Delsarte–Yudin bounds for 114 pure states on ℂP⁷ with the Riesz repulsion 1/r⁸

N = 114 pure states of a system with 8 levels act as classical particles. Unit vectors x and y have the distance r = √(1 − |⟨x,y⟩|²). The energy E sums 1/r⁸ over all 6441 pairs, and E₀ is its minimum.

Bounds are rounded outwards (lower ones down, upper ones up). Gaps come from the printed bounds.

With t = |⟨x,y⟩|², a pair has f(t) = 1/(1 − t)⁴. The zonal polynomials of ℂP⁷ are P₁ = (8t − 1)/7, P₂ = (45t² − 18t + 1)/28, P₃ = (220t³ − 165t² + 30t − 1)/84, P₄ = (1001t⁴ − 1144t³ + 396t² − 44t + 1)/210, … By the addition theorem, each structure factor S_k = 1 + (1/57) Σ_pairs P_k(t) is a sum of squares. For h = Σ c_k P_k,
E = 6498 c₀ − 57 h(1) + Σ_pairs (f − h) + 57 Σ_(k≥1) c_k S_k,
so E₀ ≥ 6498 c₀ − 57 h(1) if h ≤ f and c₁, c₂, … ≥ 0.

Where should h touch f? The uniform moments are ⟨t^j⟩ = 1/8, 1/36, 1/120, … If S₁ to S_m vanished, a particle's 113 partners would have Σ t^j = 114⟨t^j⟩ − 1 = 53/4, 13/6, −1/20, … up to j = m. Rule m, the Gauss or Radau quadrature for these sums, puts w partners at each root t of a polynomial. As f's derivatives are nonnegative, its Hermite interpolant there is an h ≤ f. Each has c_k ≥ 0, and proves E₀ ≥ 57 Σ w f. The last column is the rule's own 1 + Σ w P_(m+1)(t), which no real configuration can make negative. All entries are calculated from the unrounded t and w.
m | polynomial | t (w) | f(t) | lower bound | S_(m+1)
1 | 452t − 53 | 0.117 (113) | 1.647 | 10607 | −0.99
2 | t(159t − 26) | 0 (31.97), 0.164 (81.03) | 1.000, 2.043 | 11256 | 1.1
At m = 3, 375t² + 186t − 29 has a root outside (0, 1). Rule 2 has S₄ = 1.2, S₅ = 0.84, S₆ = 1.1, S₇ = 0.97, S₈ = 1.0, and nothing negative up to k = 14, so by duality those degrees add nothing.

For an explicit h of degree 2, round the nodes to 0, 0.15, 0.15 (doubled where h is tangent). Calculated unrounded and shown to 5 decimals, f's divided differences are
order 0: 1, 1.91569, 1.91569
order 1: 6.10457, 9.01499
order 2: 19.4028
h = 1 + 6.10457t + 19.4028t(t − 0.15)
= 1 + 3.19415t + 19.4028t²
= 1.93824 + 9.58586 P₁ + 12.07285 P₂.
Here f − h = t(t − 0.15)² f⁽³⁾(ξ)/6 ≥ 0, h(1) = 23.59695 and E₀ ≥ 11249.

The best of 211 numerical descents has, numerically, 114 inequivalent sites, with t from 5×10⁻⁶ to 0.270. Its verified energy gives 11256 ≤ E₀ ≤ 11357. Random positions average 15029, so the correlation energy (the amount that the upper bound saves) is 3672. Relative to the correlation energy, the gap is 20% at degree 1 and 2.8% at 2.

Of the remaining gap of 101, Σ (f − h) supplies 93.3% (all shares are uncertified, and from unrounded values). Here the trial's pairs are assigned to the relaxed optimum's nearest shell in t:
r | partners, relaxed | partners, trial | share of gap
0.915 | 81.0 | 72.35 | 54.9%
1.000 | 32.0 | 40.65 | 38.4%
The S_k supply 6.7%. Forbidding P_k at degree 2 adds the last column to the relative gap. A 0 means zero within the solvers' tolerance.
k | c_k | relaxed S_k | trial S_k | share of gap | loss
1 | 9.87 | 0 | 0.00018 | 0.1% | 131%
2 | 12.9 | 0 | 0.0090 | 6.6% | 18%

No slack term can exceed the gap, so a ground state has every r ≥ 0.55 (by interval bounds on the last f − h; the trial's least is 0.854) and S₁ ≤ 101/(57c₁) ≤ 0.18.